Two equal rooms joined by two doors

The hard box 0 < x < 12, 0 < y < 4 has a thin hard wall at x = 6, open for 0 < y < 1 and 2 < y < 3. Bound the lowest levels of the continuum −∇².

Bounds, including those on the lowest level's shift, are rounded outwards (lower ones down, upper ones up). Gaps and the shift come from the printed numbers.

Without the wall, the first levels are 5π²/72 = 0.6854 and 13π²/144 = 0.891006. With the doors shut, the first is 13π²/144 = 0.891006. At energy E, the mode sin qy with q = mπ/4 has κ = √(q² − E), and with unit value at the wall and zero at both ends, its slope drops there by D = 2κ coth 6κ.

Weinstein's method lowers the levels by relaxing ψ = 0 on the wall to the single condition ∫gψ dy = 0. Take g = 7 on (1, 1.25), 5 on (1.25, 1.75), 12 on (1.75, 2), 10 on (3, 3.25) and 2 on (3.25, 4), so that G = ∫g sin qy dy = [7 cos(q) − 2 cos(5q/4) + 7 cos(7q/4) − 12 cos(2q) + 10 cos(3q) − 8 cos(13q/4) − 2 cos(4q)]/q. At E = 0.868:

m | κ | D | G | G²/D ≤
1 | 0.50115i | −7.396 | 8.639 | −10.09
2 | 1.2647 | 2.529 | 0.787 | 0.25
3 | 2.164 | 4.328 | 0.269 | 0.02
4 | 3.0003 | 6.001 | −6.041 | 6.09
5 | 3.815 | 7.630 | 0.434 | 0.03
6 | 4.6194 | 9.239 | 2.730 | 0.81
7 | 5.418 | 10.84 | −2.382 | 0.53
8 | 6.214 | 12.43 | 0.477 | 0.02
9 | 7.007 | 14.01 | 1.818 | 0.24
10 | 7.799 | 15.60 | 0.909 | 0.06

The later terms add at most 1.81, for a total of at most −0.23. A negative total means that the constraint removes the one level below E, so λ₁ ≥ 0.868. From above, let ψ solve −∇²ψ = Eψ in each room. Across the doors it is piecewise linear, with 0 at the ends and 1 at 0.5 and 3 at 2.5. Its transform is F = [4 sin(q/2) − 2 sin(q) − 6 sin(2q) + 12 sin(5q/2) − 6 sin(3q)]/q². At E = 0.878:

m | κ | D | F | F²D ≤
1 | 0.511028i | −13.525 | 1.5570 | −32.78
2 | 1.2607 | 2.521 | −0.671 | 1.14
3 | 2.162 | 4.324 | −0.100 | 0.05
4 | 2.9986 | 5.9972 | 1.6211 | 15.77
5 | 3.8136 | 7.627 | −0.080 | 0.05
6 | 4.6183 | 9.237 | −0.435 | 1.75
7 | 5.417 | 10.83 | 0.803 | 6.99
9 | 7.006 | 14.01 | −0.486 | 3.31
10 | 7.798 | 15.60 | 0.157 | 0.39
11 | 8.588 | 17.18 | 0.017 | 0.01

The modes that the table skips have F = 0. The later terms add at most 1.44, for a total of at most −1.88. This has the sign of ∫|∇ψ|² − Eψ², so λ₁ ≤ 0.878. With several functions of each kind the sums become matrices, whose negative eigenvalues count the levels. The first row below starts afresh, with a constant g on each piece of wall and a single hat function in each door, and later rows subdivide these, most finely near the wall's tips. Levels that the first row already fixes to within 0.05% are left out.

functions g, ψ | λ₁ | λ₃ | λ₅ | λ₁'s gap/shift | time
2, 2 | 0.862 to 0.878 | 1.594 to 1.657 | 2.662 to 2.726 | 81% | 0.2 s
7, 5 | 0.8687 to 0.8739 | 1.622 to 1.644 | 2.711 to 2.721 | 26% | 0.2 s
14, 12 | 0.8705 to 0.8719 | 1.629 to 1.635 | 2.715 to 2.718 | 7.1% | 0.3 s
31, 29 | 0.871100 to 0.871198 | 1.631 to 1.633 | 2.716 to 2.717 | 0.49% | 0.5 s

The shift of λ₁ from the shut room is 0.01980 to 0.01991, and the table divides by the first. This shift is also the splitting from the lowest odd state, since that ignores the doors.